Quantum Max Cut on a graph with 10 vertices and 13 edges

On 10 qubits, hᵢⱼ = (1 − SWAPᵢⱼ)/2 projects on a singlet. Bound the top eigenvalue λ of Σ hᵢⱼ over the 13 edges 1–2, 1–8, 2–3, 3–4, 4–5, 5–6, 5–7, 5–10, 6–7, 7–8, 8–9, 8–10, 9–10.

Bounds are rounded outwards (lower ones down, upper ones up). Percentages come from the printed bounds, and the share of λ that the matching achieves is rounded down.

Any state's score bounds λ from below. A maximum cut, {1,3,5,7,9} | {2,4,6,8,10}, misses 5–7, 8–10, and scores 11/2 as a product state. Singlets on the matching 1–2, 3–4, 5–10, 6–7, 8–9 leave 1/4 on the other edges, and score 5 + 8/4 = 7.

From above, a star of d edges has Σh ≤ (d+1)/2, so the positive parts of 2⟨h⟩ − 1 form a fractional matching. Its dual, yᵢ + yⱼ ≥ 1 with y = 1/2 on every vertex, gives λ ≤ (13 + 5)/2 = 9.

Squares of Hermitian operators are nonnegative, and expand by h² = h and {hᵢⱼ, hᵢₖ} = (hᵢⱼ + hᵢₖ − hⱼₖ)/2. Images are under (1 4)(2 3)(5 8)(6 9)(7 10).
  (8 − 6h₁,₂ − 5h₁,₈)² = 64 − 45h₁,₂ − 40h₁,₈ − 15h₂,₈, weight 9, 2 images
  (3 − 2(h₁,₂ + h₂,₃))² = 9 − 6(h₁,₂ + h₂,₃) − 2h₁,₃, weight 67, 2 images
  (10 − 3h₅,₇ − 6(h₆,₇ + h₇,₈))² = 100 − 33h₅,₇ − 57(h₆,₇ + h₇,₈) − 9(h₅,₆ + h₅,₈) − 18h₆,₈, weight 5, 2 images
  (8 − 4h₁,₈ − 5h₇,₈ − 2h₈,₉ − h₈,₁₀)² = 64 − 32h₁,₈ − 37.5h₇,₈ − 18h₈,₉ − 9.5h₈,₁₀ − 10h₁,₇ − 4h₁,₉ − 2h₁,₁₀ − 5h₇,₉ − 2.5h₇,₁₀ − h₉,₁₀, weight 14, 2 images
  (3 − 2(h₅,₆ + h₅,₇ + h₆,₇))² = 9 − 6(h₅,₆ + h₅,₇ + h₆,₇), weight 85, 2 images
The weighted sum is ≥ 0, with constant 2×9×64 + 2×67×9 + 2×5×100 + 2×14×64 + 2×85×9 = 6680. Dropping non-edges, each coefficient of −h should reach 808:
  1–2, 3–4: 9×45 + 67×6 = 807, short by 1 each
  1–8, 4–5: 9×40 + 14×32 = 808
  2–3: 2×67×6 = 804, short by 4
  5–6, 8–9: 5×9 + 14×18 + 85×6 = 807, short by 1 each
  5–7, 8–10: 5×33 + 14×9.5 + 85×6 = 808
  5–10, 7–8: 5×57 + 14×37.5 = 810
  6–7, 9–10: 5×57 + 14×1 + 85×6 = 809
Since h ≤ 1, λ ≤ (6680 + 8)/808 < 8.2773.

Diagonalization certifies 7.69906 ≤ λ ≤ 7.69907. Measured from the lower end, the stars are 17% off and these squares 7.5%. At level k of a hierarchy, a semidefinite program finds the best sum of squares of degree-k polynomials in Paulis or swaps:
  Pauli level 1 (25 moments): λ ≤ 10.4876, 36% off
  swap level 1 (355 moments, 0.1 s): λ ≤ 7.8212, 1.6% off
  Pauli level 2 (355 moments, 0.2 s): λ ≤ 7.7237, 0.32% off
  swap level 1 plus products of two edges (933 moments, 1 s): λ ≤ 7.69907, <0.001% off

Uncertified ⟨h⟩ at swap level 1 (in brackets, the top eigenstate), for one edge of each symmetry class: 0.76 (0.76) on 1–2, 0.65 (0.62) on 1–8, 0.65 (0.64) on 2–3, 0.49 (0.52) on 5–6, 0.26 (0.19) on 5–7, 0.70 (0.70) on 5–10, 0.72 (0.74) on 6–7.

Total spin 5 scores 0. For each lower total spin S, the top eigenvalue, and its bound from swap level 1 with ⟨hS²⟩ = S(S+1)⟨h⟩ imposed:
  S = 4, irrep [9,1], dimension 10 − 1 = 9: x/2 ≈ 2.878, where x⁴ − 12x³ + 47x² − 68x + 25 = 0; bound 2.878
  S = 3, irrep [8,2], dimension 45 − 10 = 35: 5.118; bound 5.220
  S = 2, irrep [7,3], dimension 120 − 45 = 75: 6.683; bound 6.831
  S = 1, irrep [6,4], dimension 210 − 120 = 90: 7.272; bound 7.602
  S = 0, irrep [5,5], dimension 252 − 210 = 42: 7.699; bound 7.793
Only S = 0 has a bound reaching λ.

By the printed squares alone, the matching achieves 7/8.2773 ≥ 84.5% of λ.